A ground-state bootstrap for a spin-½ chain with XXZ, ZXX, XZ and ZX terms

Each site n ∈ ℤ has a spin ½, with Pauli matrices Xₙ, Yₙ, Zₙ, and

H = Σₙ [−XₙXₙ₊₁Zₙ₊₂ − ZₙXₙ₊₁Xₙ₊₂ − 2 (XₙZₙ₊₁ + ZₙXₙ₊₁)].

Without a trial state, bound ⟨ZₙXₙ₊₁Xₙ₊₂⟩ and the energy per site, e, in every translation-invariant ground state.

Bounds are rounded outwards (lower ones down, upper ones up). Widths and percentages come from the printed bounds.

A ground state is stationary and no local operator A can lower its energy, so ⟨[H, A]⟩ = 0 and ⟨A†[H, A]⟩ ≥ 0. Here

[H, Xₙ] = 2i(−2Xₙ₋₁Yₙ − 2YₙXₙ₊₁ − Xₙ₋₂Xₙ₋₁Yₙ − YₙXₙ₊₁Xₙ₊₂),
[H, Yₙ] = 2i(2Xₙ₋₁Xₙ − 2Zₙ₋₁Zₙ + 2XₙXₙ₊₁ − 2ZₙZₙ₊₁ + Xₙ₋₂Xₙ₋₁Xₙ − Zₙ₋₂Xₙ₋₁Zₙ − Xₙ₋₁ZₙZₙ₊₁ − Zₙ₋₁ZₙXₙ₊₁ + XₙXₙ₊₁Xₙ₊₂ − ZₙXₙ₊₁Zₙ₊₂),
[H, Zₙ] = 2i(2Zₙ₋₁Yₙ + 2YₙZₙ₊₁ + Zₙ₋₂Xₙ₋₁Yₙ + Xₙ₋₁YₙZₙ₊₁ + Zₙ₋₁YₙXₙ₊₁ + YₙXₙ₊₁Zₙ₊₂).

A semidefinite program over locally translation-invariant density matrices on four spins gives only ⟨ZₙXₙ₊₁Xₙ₊₂⟩ ≥ −0.708. Each line adds one equation, or the real part of one inequality, rescaled and with its strings translated to the origin. It was picked for its gain and brevity, from up to 12 violated ones tried at that step. Its value at the previous optimum and the program's new bound follow.
- A = X₁ + iY₁X₂: ⟨2X₁ − 4X₁Z₂ − 8Z₁X₂ + 4X₁X₃ − 3X₁X₂Z₃ − 5Z₁X₂X₃ + 2X₁X₂X₄⟩ ≤ −4 (was 3.54), and now ⟨ZₙXₙ₊₁Xₙ₊₂⟩ ≥ −0.538.
- A = Z₁Y₂: ⟨2Z₁ + Z₁X₂ − 2Z₁X₂X₃ − 2Z₁Y₂Y₃ + 2Z₁Z₂Z₃ − Z₁X₂X₃X₄ − Z₁X₂Y₃Y₄ + Z₁Z₂X₃Z₄⟩ = 0 (was 2.95), and now ⟨ZₙXₙ₊₁Xₙ₊₂⟩ ≥ −0.431.
- A = Y₁: ⟨4X₁X₂ − 4Z₁Z₂ + 2X₁X₂X₃ − X₁Z₂Z₃ − 2Z₁X₂Z₃ − Z₁Z₂X₃⟩ = 0 (was 0.91), and now ⟨ZₙXₙ₊₁Xₙ₊₂⟩ ≥ −0.409.
- A = 2Z₂ − iZ₁Y₂: ⟨4X₁ − 10X₁Z₂ − 14Z₁X₂ + 8Z₁Z₃ − 9X₁X₂Z₃ − 11Z₁X₂X₃ + 4Z₁X₃Z₄⟩ ≤ −8 (was −6.29), and now ⟨ZₙXₙ₊₁Xₙ₊₂⟩ ≥ −0.392.

Starting afresh from ⟨ZₙXₙ₊₁Xₙ₊₂⟩ ≤ 0.708:
- A = Z₁ − iY₁Z₂: ⟨2X₁ − 8X₁Z₂ − 4Z₁X₂ + 4Z₁Z₃ − 5X₁X₂Z₃ − 3Z₁X₂X₃ + 2Z₁X₂Z₄⟩ ≤ −4 (was −2.12), and still ⟨ZₙXₙ₊₁Xₙ₊₂⟩ ≤ 0.708.
- A = Y₁Z₂: ⟨2Z₁ + X₁Z₂ − 2X₁X₂Z₃ − 2Y₁Y₂Z₃ + 2Z₁Z₂Z₃ − X₁X₂X₃Z₄ − Y₁Y₂X₃Z₄ + Z₁X₂Z₃Z₄⟩ = 0 (was −0.93), and still ⟨ZₙXₙ₊₁Xₙ₊₂⟩ ≤ 0.708.
- A = Y₁: ⟨4X₁X₂ − 4Z₁Z₂ + 2X₁X₂X₃ − X₁Z₂Z₃ − 2Z₁X₂Z₃ − Z₁Z₂X₃⟩ = 0 (was −0.65), and still ⟨ZₙXₙ₊₁Xₙ₊₂⟩ ≤ 0.708.
- A = Z₁Y₂: ⟨2Z₁ + Z₁X₂ − 2Z₁X₂X₃ − 2Z₁Y₂Y₃ + 2Z₁Z₂Z₃ − Z₁X₂X₃X₄ − Z₁X₂Y₃Y₄ + Z₁Z₂X₃Z₄⟩ = 0 (was −1.41), and now ⟨ZₙXₙ₊₁Xₙ₊₂⟩ ≤ 0.691.

Starting afresh from e ≤ 3.258:
- A = 2Y₂ − iX₁X₂: ⟨2X₁ − 10X₁Z₂ + 4Y₁Y₂ − 10Z₁X₂ + 4X₁X₃ − 7X₁X₂Z₃ + 2Y₁Y₂X₃ − 7Z₁X₂X₃ + 2X₁X₃X₄⟩ ≤ −4 (was 23.73), and now e ≤ 0.233.
- A = 2Z₁ − iY₁Z₂: ⟨4X₁ − 14X₁Z₂ − 10Z₁X₂ + 8Z₁Z₃ − 11X₁X₂Z₃ − 9Z₁X₂X₃ + 4Z₁X₂Z₄⟩ ≤ −8 (was 8.25), and now e ≤ 0.081.
- A = Y₁X₂ − 2Z₁Y₂: ⟨5X₁Z₂ + 4Y₁Y₂ + 15Z₁X₂ + 4X₁X₃ + 4Z₁Z₃ + 3X₁X₂Z₃ + 2Y₁Y₂X₃ + 8Z₁X₂X₃ + 2Z₁X₂Z₄ + 2X₁X₃X₄⟩ ≥ 0 (was −5.75), and now e ≤ −0.008.

The state may be averaged over complex conjugation and over the Pauli strings that commute with H, which settles many equations. With the remaining ones that fit the window (for single strings A within it), and the inequalities of all A on k adjacent spins, the bounds are as follows. Widths are those of e, relative to the estimate |e| ≈ 3.20629 from the trial state below.

spins | k | equations | ⟨ZₙXₙ₊₁Xₙ₊₂⟩ | e | width / |e| | time
3 | 1 | 1 | −1 to 1 | −3.738 to 0.001 | 117% | 0.06 s
4 | 2 | 5 | −0.214 to 0.617 | −3.258 to −1.208 | 64% | 0.1 s
5 | 3 | 22 | −0.024 to 0.441 | −3.250 to −2.182 | 33% | 2 s
6 | 3 | 94 | 0.109 to 0.416 | −3.210 to −2.487 | 23% | 35 s

A matrix-product state of bond dimension 32 has ⟨ZₙXₙ₊₁Xₙ₊₂⟩ = 0.4015 and proves e ≤ −3.20629. On five spins:

conditions | ⟨ZₙXₙ₊₁Xₙ₊₂⟩
equations only | −0.547 to 0.547
equations, k = 1 | −0.501 to 0.547
equations, k = 2 | −0.145 to 0.498
equations, k = 3 | −0.024 to 0.441
e ≤ −3.20629 only | 0.361 to 0.458
equations, k = 3, e ≤ −3.20629 | 0.378 to 0.438

The interval from commutators, of width 0.465, is 4.8 times wider than the one from the trial energy, of width 0.097. On five spins positivity alone gives e ≥ −3.250, and commutators add nothing to these digits. Without a trial state, the best bounds are 0.109 ≤ ⟨ZₙXₙ₊₁Xₙ₊₂⟩ ≤ 0.416 and −3.210 ≤ e ≤ −2.487. They come from the first table's row for six spins. The programs' certificates are not printed.